Bounds on the magnetization curve of the spin-1/2 Heisenberg antiferromagnet on a modulated simple cubic lattice, J = (1/3, 2/3, 1, 3/4)

Spins 1/2 sit on an infinite simple cubic lattice with a periodic pattern of couplings. Its 3D cell has four sites (A1, A2, B1, B2), and A2(−1,0,0) is A2 shifted by (−1,0,0) cells. Each cell's twelve bonds form four symmetry classes:
class 1, J₁ = 1/3: A1–A2, A1–A2(−1,0,0) (making chains)
class 2, J₂ = 2/3: B1–B2, B1–B2(−1,0,0), B1–B2(0,1,0), B1–B2(−1,1,0) (making sheets)
class 3, J₃ = 1: A1–A2(0,1,0), A1–A2(−1,1,0) (making chains)
class 4, J₄ = 3/4: A1–B1, A1–B2(−1,0,−1), A2–B1(0,−1,−1), A2–B2 (making chains)
H = Σ J Sᵢ·Sⱼ − h Σ Sᶻᵢ counts each bond once, with ħ = 1. Bound the ground-state energy per site e at every h ≥ 0, and the field h* at which all spins become polarized.

Decimal bounds and ranges are rounded outwards (lower ends down, upper ends up). Gaps and the trial energy's size come from the rounded bounds.

Let c₁, c₂, c₃, c₄ be the mean of ⟨S·S⟩ over each class, and m that of ⟨Sᶻ⟩, which by site letter is m = (1/2)m(A) + (1/2)m(B). Then e = (1/6)c₁ + (2/3)c₂ + (1/2)c₃ + (3/4)c₄ − hm. A piece with total spin T has Tᶻ ≤ T, so any rising line under its levels, plotted against T, is an operator inequality in Tᶻ. Averaged over the piece's symmetry copies, it holds for these means in any state. S₁, S₂, … are a piece's spins as listed, and a sum of spins shares its letter with its quantum number.

The bond A1–A2 has levels −3/4, 1/4 at T = 0, 1, so c₁ ≥ max[−3/4, 2m(A) − 3/4].
The bond B1–B2 likewise gives c₂ ≥ max[−3/4, 2m(B) − 3/4].
The bond A1–A2(0,1,0) likewise gives c₃ ≥ max[−3/4, 2m(A) − 3/4].
The bond A1–B1 likewise gives c₄ ≥ max[−3/4, m(A) + m(B) − 3/4].
(a) On the square {A1, B1(0,0,−1), A2(0,1,0), B2(−1,0,−1)} (opposite corners first), K = S₁+S₂, L = S₃+S₄ and T = K+L give K·L = (1/2)T(T+1) − (1/2)L(L+1) − (1/2)K(K+1). Its lowest level for each T is −2, −1, 1 at T = 0, 1, 2, and Tᶻ averages to 2m(A) + 2m(B). So
  c₂ + c₃ + 2c₄ ≥ max[−2, 2m(A) + 2m(B) − 2, 4m(A) + 4m(B) − 3].
(b) On the six-arm star {B1, A1, B2, B2(−1,0,0), B2(0,1,0), A2(0,1,1), B2(−1,1,0)}, K = S₂+…+S₇ and T = S₁+K give S₁·K = (1/2)T(T+1) − (1/2)K(K+1) − 3/8. Its lowest level for each T is −1, −3/2, −2, 3/2 at T = 1/2, 3/2, 5/2, 7/2, and Tᶻ averages to 2m(A) + 5m(B). So
  4c₂ + 2c₄ ≥ max[−2, 7m(A) + (35/2)m(B) − 43/4].
(c) The six-arm star {A1, A2, B1, A2(−1,0,0), A2(0,1,0), A2(−1,1,0), B2(−1,0,−1)} has the levels of (b), and Tᶻ averages to 5m(A) + 2m(B). So
  2c₁ + 2c₃ + 2c₄ ≥ max[−2, (35/2)m(A) + 7m(B) − 43/4].
(d) On the four-arm star {A1, B1, A2(0,1,0), A2(−1,1,0), B2(−1,0,−1)}, K = S₂+S₃+S₄+S₅ and T = S₁+K give S₁·K = (1/2)T(T+1) − (1/2)K(K+1) − 3/8. Its lowest level for each T is −1, −3/2, 1 at T = 1/2, 3/2, 5/2, and Tᶻ averages to 3m(A) + 2m(B). So
  2c₃ + 2c₄ ≥ max[−3/2, (15/2)m(A) + 5m(B) − 21/4].

Minimizing e under these, with c₁ ≤ 1/4, c₂ ≤ 1/4, c₃ ≤ 1/4, c₄ ≤ 1/4, |m(A)| ≤ 1/2 and |m(B)| ≤ 1/2, gives a broken line:
h | optimal c₁, c₂, c₃, c₄ | optimal m(A), m(B) | e ≥
0 to 2/9 | −1/4, −1/2, −3/4, 0 | 0, 1/8 | −3/4 − (1/16)h
2/9 to 4/3 | −1/4, −3/8, −1/2, −1/4 | 1/8, 3/16 | −35/48 − (5/32)h
4/3 to 8/3 | −3/8, −3/8, −3/8, −1/4 | 3/16, 3/16 | −11/16 − (3/16)h
8/3 to 25/6 | −3/8, −1/8, −3/8, −1/4 | 3/16, 5/16 | −25/48 − (1/4)h
above 25/6 | 1/4, 1/4, 1/4, 1/4 | 1/2, 1/2 | 25/48 − (1/2)h
As e is concave in h, and its slope is at least −1/2, only the corners need proof, each by a positive combination of the inequalities:
  h = 0: e = (1/12)c₃ + (1/3)(2c₂ + c₄) + (1/6)(c₁ + c₃ + c₄) + (1/4)(c₃ + c₄) ≥ −1/16 − 1/3 − 1/6 − 3/16 = −3/4
  h = 2/9: e = (1/18)(c₂ − 2m(B)) + (1/18)(c₃ − 2m(A)) + (11/36)(2c₂ + c₄) + (1/6)(c₁ + c₃ + c₄) + (5/18)(c₃ + c₄) ≥ −1/24 − 1/24 − 11/36 − 1/6 − 5/24 = −55/72
  h = 4/3: e = (1/8)(c₂ − 2m(B)) + (1/8)(c₃ − 2m(A)) + (5/24)(c₂ + c₃ + 2c₄ − 2m(A) − 2m(B)) + (1/6)(2c₂ + c₄) + (1/6)(c₁ + c₃ + c₄) ≥ −3/32 − 3/32 − 5/12 − 1/6 − 1/6 = −15/16
  h = 8/3: e = (1/6)(c₁ − 2m(A)) + (7/24)(c₂ − 2m(B)) + (1/8)(c₃ − 2m(A)) + (3/8)(c₂ + c₃ + 2c₄ − 2m(A) − 2m(B)) ≥ −1/8 − 7/32 − 3/32 − 3/4 = −19/16
  h = 25/6: e = (1/6)(c₁ − 2m(A)) + (2/3)(c₂ − 2m(B)) + (1/2)(c₃ − 2m(A)) + (3/4)(c₄ − m(A) − m(B)) ≥ −1/8 − 1/2 − 3/8 − 9/16 = −25/16

Trial states give upper bounds. In the cone state the spins have azimuth 0° at A1, 180° at A2, 180° at B1, 0° at B2, advancing by 0°, 0° and 180° per cell along the axes, and one polar angle θ. So e ≤ −(25/48) sin²θ + (25/48) cos²θ − (1/2)h cos θ, which is least at cos θ = (6/25)h, up to 1.
State 1 has all spins up: c₁ = 1/4, c₂ = 1/4, c₃ = 1/4, c₄ = 1/4 and m = 1/2, so e ≤ 25/48 − (1/2)h.

The pieces are added one at a time below. Gaps are relative to 0.520, the size of the trial energy at h = 0. The last column is what the inequalities allow once e is at most the trial energy, before that is rounded.
h | e ≥ from bonds | with (a) | with (b) | with (c) | with (d) | e ≤ | gap | m over its saturated value
0 | −1.563 | −1.188 | −1.042 | −0.875 | −0.750 | −0.520 (cone) | 44% | ≤ 0.50
1 | −1.563 | −1.188 | −1.042 | −0.907 | −0.886 | −0.580 (cone) | 59% | ≤ 0.62
2 | −1.563 | −1.188 | −1.125 | −1.063 | −1.063 | −0.760 (cone) | 58% | 0.01 to 0.74
3 | −1.563 | −1.271 | −1.271 | −1.271 | −1.271 | −1.060 (cone) | 41% | 0.21 to 0.86
4 | −1.563 | −1.521 | −1.521 | −1.521 | −1.521 | −1.480 (cone) | 7.9% | 0.44 to 0.98

Above h = 25/6 the lower bound equals the polarized state's energy, so h* ≤ 25/6 < 4.167. The cone is lower than that state up to h = 25/6. So h* = 25/6 exactly.